Adding strictly correlated electrons to 5 sites of a square lattice

A finite lattice model has any number of electrons, at most one per site. The sites are A (0,0), B (1,0), C (2,0), D (0,1), E (1,1):

  A B C
  D E

The softened Coulomb pair energy 120/√(r² + 1) is rounded to w = 85, 69, 54, 49 at squared distances r² = 1, 2, 4, 5. For 0 ≤ x ≤ 0.8 the mean occupations are ρ = A 0.6, B 0.9, C x, D 0.2 + x, E 0.9. A plan is a mixture of configurations (lists of occupied sites) with these means, and V(x) is the least mean repulsion of any plan.

The pair energies are
   B  C  D  E
A 85 54 85 69
B    85 69 85
C       49 69
D          85

Lower bounds. For a potential u on the sites, let c be the least of repulsion minus summed u over the 32 configurations. Averaging over a plan gives V(x) ≥ c + Σ u_i ρ_i(x), a line of slope u_C + u_D. Each u below is optimal at the stated x, and a configuration that attains c is in brackets.
1. At x = 0, u = (154, 170, 123, 154, 170) has c = 239 − 494 = −255 (ABE) and Σuρ = 429.2 + 277x, so V ≥ 174.2 + 277x.
2. At x = 0.8, u = (293, 324, 257, 288, 308) has c = 735 − 1470 = −735 (ABCDE) and Σuρ = 802.2 + 545x, so V ≥ 67.2 + 545x.
3. Lines 1 and 2 cross at x ≈ 0.40, where u = (224, 255, 203, 224, 239) has c = 427 − 906 = −479 (ABCD) and Σuρ = 623.8 + 427x, so V ≥ 144.8 + 427x.
4. Lines 1 and 3 cross at x ≈ 0.20, where u = (154, 181, 134, 154, 170) has c = 239 − 505 = −266 (ABE) and Σuρ = 439.1 + 288x, so V ≥ 173.1 + 288x.
5. Lines 2 and 3 cross at x ≈ 0.66, where u = (244, 275, 208, 239, 259) has c = 427 − 966 = −539 (ABCD) and Σuρ = 674.8 + 447x, so V ≥ 135.8 + 447x.
6. Lines 3 and 4 cross at x ≈ 0.20, where u = (219, 250, 203, 219, 239) has c = 239 − 708 = −469 (ABE) and Σuρ = 615.3 + 422x, so V ≥ 146.3 + 422x.
7. Lines 3 and 5 cross at x = 0.45, where u = (239, 270, 203, 239, 254) has c = 427 − 951 = −524 (ABCD) and Σuρ = 662.8 + 442x, so V ≥ 138.8 + 442x.

Upper bounds. At both ends, and wherever the highest line changes, a plan attains it:
x = 0: 0.5 ABE + 0.2 BE + 0.1 AE + 0.1 BD + 0.1 BDE costs 0.5·239 + 0.2·85 + 0.1·69 + 0.1·69 + 0.1·239 = 174.2.
Lines 1 and 4, x = 1.1/11 = 0.1: 0.5 ABE + 0.2 BDE + 0.1 ACE + 0.1 BD + 0.1 BE costs 0.5·239 + 0.2·239 + 0.1·192 + 0.1·69 + 0.1·85 = 201.9.
Lines 4 and 6, x = 26.8/134 = 0.2: 0.5 ABE + 0.3 BDE + 0.1 ACE + 0.1 BCD costs 0.5·239 + 0.3·239 + 0.1·192 + 0.1·203 = 230.7.
Lines 6 and 3, x = 1.5/5 = 0.3: 0.5 ABE + 0.2 BDE + 0.1 ACDE + 0.1 BCD + 0.1 BCDE costs 0.5·239 + 0.2·239 + 0.1·411 + 0.1·203 + 0.1·442 = 272.9.
Lines 3 and 7, x = 6/15 = 0.4: 0.4 ABE + 0.2 BCDE + 0.2 BDE + 0.1 ABCD + 0.1 ACDE costs 0.4·239 + 0.2·442 + 0.2·239 + 0.1·427 + 0.1·411 = 315.6.
Lines 7 and 5, x = 3/5 = 0.6: 0.4 BCDE + 0.2 ABDE + 0.2 ABE + 0.1 ABCD + 0.1 ACDE costs 0.4·442 + 0.2·478 + 0.2·239 + 0.1·427 + 0.1·411 = 404.
Lines 5 and 2, x = 68.6/98 = 0.7: 0.4 BCDE + 0.3 ABDE + 0.1 ABCD + 0.1 ABCE + 0.1 ACDE costs 0.4·442 + 0.3·478 + 0.1·427 + 0.1·447 + 0.1·411 = 448.7.
x = 0.8: 0.4 BCDE + 0.2 ABCDE + 0.2 ABDE + 0.1 ABCD + 0.1 ACDE costs 0.4·442 + 0.2·735 + 0.2·478 + 0.1·427 + 0.1·411 = 503.2.
Mixing neighbouring plans attains it in between, so V is exact throughout. Its greatest sag below its end-to-end chord is 25.75, and relative to that the largest gap was 118% with 2 lines, 16% with 3 or 4 and 2.9% with 5 or 6.

At a kink two potentials are optimal, so their difference stops a combination of counts n from fluctuating:
x | slope | in every optimal plan
0.1 | 277 → 288 | n(BC) = 1
0.2 | 288 → 422 | 69n(BCE) + 65n(AD) = 203
0.3 | 422 → 427 | n(ABD) = 2
0.4 | 427 → 442 | n(ABDE) = 3
0.6 | 442 → 447 | n(ABCE) = 3
0.7 | 447 → 545 | n(ABCDE) = 4
For any bias b between 288 and 422, V(x) − bx is least at x = 0.2. Of the slope's overall rise of 268, the kinks where the total number is sharp carry 134 at x = 0.2 (three electrons) and 98 at x = 0.7 (four electrons).